Density-matrix bounds for nitrosamine (H₂NNO) as the orbital space grows

The model geometry is planar Cs, with these bond lengths in Å: N1–N2 1.32; N2–O 1.20; N1–H1 1.02; N1–H2 1.01. Angles: O–N2–N1 115°, H1–N1–N2 120°, H2–N1–N2 118°. Dihedral: H1–N1–N2–O 0°. H(M) is the Coulomb Hamiltonian of 10 electrons in the 5 highest filled orbitals of restricted Hartree–Fock/cc-pVDZ and the first M − 5 of their MP2 natural virtual orbitals, with 7 inner orbitals (7 a′) kept full. This finite model is defined by its integrals in double precision, and its lower bounds say nothing about the continuum.

Orbitals (Cs labels; main atomic weights; outer means beyond the valence shells):
1 (a′): σ(N1–N2, N2–O); O 2p 41%, N2 2p 20%, N1 2p 17%
2 (a″): π(N1–N2, N2–O); N2 2p 40%, O 2p 34%
3 (a′): σ(N–O, N–H); O 2p 38%, N2 2p 28%, N1 2p 12%
4 (a″): nonbonding π; N1 2p 62%, O 2p 37%
5 (a′): in-plane π*(N2–O); O 2p 57%, N2 2p 23%
6 (a″): π*(N1–N2, N2–O); N2 2p 56%, O 2p 29%
7 (a′): σ*(N1–N2, N2–O); N2 2p 37%, O 2p 17%, non-valence 26%
8 (a′): partly outer
9 (a′): outer
10 (a′): partly outer
11 (a″): outer N1 p

E(M) is its lowest singlet eigenvalue, in millihartree (mEh) from the Hartree–Fock determinant Φ, at −184.8466 hartree. How tight are the lower bounds at M = 6, 7, 8, 9, 10 and 11, and does a bound for one space hold in the next?

Energy bounds are rounded outwards (lower ones down, upper ones up), and the tabulated MP2, CCSD and CCSD(T) energies towards E. The gaps and percentages that follow come from the printed numbers, and are rounded up where marked ≤.

⟨H⟩ is linear in the one- and two-electron density matrices (the moments), so its minimum under conditions that every state obeys is a lower bound, here certified in interval arithmetic. The minimizing moments are called the optimum. With annihilators a, occupations n = a†a and their total N, ⟨B†B⟩ ≥ 0 for any linear combination B of monomials aa (D), a†a† (Q) or a†a (G). For aaa (T1) or a†aa (T2), the three-electron terms cancel in ⟨B†B + BB†⟩ ≥ 0. The moments are spin-invariant, and obey the sum rules ⟨X(N − 10)⟩ = ⟨XS_z⟩ = 0 for X = 1 or a†a.

The MP2 occupations of orbitals 6 to 11 are 0.058, 0.022, 0.019, 0.0098, 0.0080, 0.0074. Full CI gives the trial states Ψ, which are numerically exact.
M | determinants | totally symmetric singlet functions | distinct moments | E ≤
6 | C(6,5)² = 36 | 12 | 201 | −35.6123
7 | C(7,5)² = 441 | 104 | 353 | −64.4915
8 | C(8,5)² = 3,136 | 606 | 583 | −94.998
9 | C(9,5)² = 15,876 | 2,688 | 918 | −112.581
10 | C(10,5)² = 63,504 | 9,800 | 1,391 | −123.63
11 | C(11,5)² = 213,444 | 30,632 | 1,969 | −137.73

Lower bounds, each with its gap over the correlation energy −E(M) and its seconds (– was not run):
M | DQ | DQG | DQG+T1 | DQG+T1+T2
6 | −35.6124 (≤ 0.00029%, 0.04) | −35.6124 (≤ 0.00029%, 0.08) | −35.6124 (≤ 0.00029%, 0.2) | −35.6124 (≤ 0.00029%, 0.6)
7 | −186.4 (189%, 0.08) | −66.69 (3.4%, 0.2) | −66.189 (2.6%, 0.3) | −64.5530 (0.095%, 2.3)
8 | −505 (432%, 0.2) | −101.26 (6.6%, 0.4) | −98.96 (4.2%, 0.9) | −95.258 (0.27%, 6.5)
9 | −693 (516%, 0.5) | −122.34 (8.7%, 0.8) | −117.56 (4.4%, 2.4) | −112.979 (0.35%, 32)
10 | −970 (685%, 1.9) | −139.27 (13%, 3.6) | −130.80 (5.8%, 8.2) | –
11 | −1248 (806%, 3.3) | −157.05 (14%, 5.5) | −147.27 (6.9%, 12) | –
At M = 6 there are only two holes, for which Q is exact.

At M = 7 (moments are uncertified), the DQG optimum violates T2, for example on orbitals 1 [σ(N1–N2, N2–O)], 5 [in-plane π*(N2–O)] and 7 [σ*(N1–N2, N2–O)]. Take B₁ = a†₁↓a₇↑a₅↑ and B₂ = a†₅↓a₇↑a₁↑ (braces are anticommutators).
rounded mean of | Ψ | DQG
{B₁†, B₁} = (1−n₁↓)n₅↑n₇↑ + n₁↓(1−n₅↑)(1−n₇↑) = n₁↓ − n₁↓n₅↑ − n₁↓n₇↑ + n₅↑n₇↑ | 0.00242 | 0.00227
{B₂†, B₂} = n₁↑(1−n₅↓)n₇↑ + (1−n₁↑)n₅↓(1−n₇↑) | 0.00184 | 0.00214
{B₁†, B₂} = −[n₇↑ + (1−n₇↑)]a†₅↑a†₅↓a₁↓a₁↑ = −a†₅↑a†₅↓a₁↓a₁↑ | −0.00191 | −0.00252
In the last column the cross term's size exceeds the Cauchy–Schwarz limit √(0.00227×0.00214) = 0.00220. For B = B₁ + B₂, ⟨B†B + BB†⟩ = 0.00227 + 0.00214 − 2×0.00252 = −0.00063, against 0.00044 in Ψ. Alone, this 2×2 block gives E ≥ −66.66, closing 1.4% of the gap.

At M = 8, the DQG optimum violates T1, for example on orbitals 1 [σ(N1–N2, N2–O)], 5 [in-plane π*(N2–O)] and 7 [σ*(N1–N2, N2–O)]. For B = a₇↑a₅↑a₁↑, {B†, B} = n₁↑n₅↑n₇↑ + (1−n₁↑)(1−n₅↑)(1−n₇↑) = 1 − n₁↑ − n₅↑ − n₇↑ + n₁↑n₅↑ + n₁↑n₇↑ + n₅↑n₇↑ has the mean 0.0007 in Ψ, but −0.0006 in that optimum. Alone, this inequality gives E ≥ −101.22, closing 0.6% of the gap.

At M = 8, the DQG optimum violates T2, for example on orbitals 2 [π(N1–N2, N2–O)], 4 [nonbonding π] and 6 [π*(N1–N2, N2–O)]. Take B₁ = a†₄↓a₆↑a₄↑ and B₂ = a†₂↓a₆↑a₂↑.
rounded mean of | Ψ | DQG
{B₁†, B₁} = n₄↑(1−n₄↓)n₆↑ + (1−n₄↑)n₄↓(1−n₆↑) = n₄↓ − n₄↑n₄↓ + n₄↑n₆↑ − n₄↓n₆↑ | 0.0023 | 0.0027
{B₂†, B₂} = n₂↑(1−n₂↓)n₆↑ + (1−n₂↑)n₂↓(1−n₆↑) | 0.0023 | 0.0020
{B₁†, B₂} = [n₆↑ + (1−n₆↑)]a†₂↓a†₄↑a₄↓a₂↑ = a†₂↓a†₄↑a₄↓a₂↑ | −0.0022 | −0.0028
In the last column the cross term's size exceeds the Cauchy–Schwarz limit √(0.0027×0.0020) = 0.0023. For B = B₁ + B₂, ⟨B†B + BB†⟩ = 0.0027 + 0.0020 − 2×0.0028 = −0.0009, against 0.0002 in Ψ. Alone, this 2×2 block gives E ≥ −101.20, closing 1.0% of the gap.

At M = 10, the DQG optimum violates T1, for example on orbitals 4 [nonbonding π], 6 [π*(N1–N2, N2–O)] and 10 [partly outer]. For B = a₁₀↑a₆↑a₄↑, {B†, B} = n₄↑n₆↑n₁₀↑ + (1−n₄↑)(1−n₆↑)(1−n₁₀↑) = 1 − n₄↑ − n₆↑ − n₁₀↑ + n₄↑n₆↑ + n₄↑n₁₀↑ + n₆↑n₁₀↑ has the mean 0.0005 in Ψ, but −0.0011 in that optimum. Alone, this inequality gives E ≥ −139.24, closing 0.2% of the gap.

The best bounds enclose the fall in E at each step. The last two columns name the first trial state that lies below the smaller space's lower bound.
step | at least | at most | undercuts DQG | undercuts DQ
6 → 7 | −35.6124 − (−64.4915) = 28.8791 | −35.6123 − (−64.5530) = 28.9407 | M = 7 | M = 7
7 → 8 | −64.5530 − (−94.998) = 30.445 | −64.4915 − (−95.258) = 30.7665 | M = 8 | none here
8 → 9 | −95.258 − (−112.581) = 17.323 | −94.998 − (−112.979) = 17.981 | M = 9 | none here
9 → 10 | −112.979 − (−123.63) = 10.651 | −112.581 − (−130.80) = 18.219 | M = 10 | none here
10 → 11 | −130.80 − (−137.73) = 6.93 | −123.63 − (−147.27) = 23.64 | none here | none here
So a bound does not carry over: the best one for M = 6, 7, 8, 9 or 10 is provably false in the next space.

Floating-point approximations, and the side of E(M) on which the bounds put them:
M | MP2 | CCSD | CCSD(T)
6 | −22.7 above | −35.6123 undecided | −35.6123 undecided
7 | −52.5 above | −63.19 above | −64.18 above
8 | −88.1 above | −92.9 above | −94.46 above
9 | −104.2 above | −110.1 above | −111.82 above
10 | −115.3 above | −120.8 above | −122.78 above
11 | −127.1 above | −134.7 above | −136.83 above
With all 40 virtual orbitals, MP2 gives −243.3.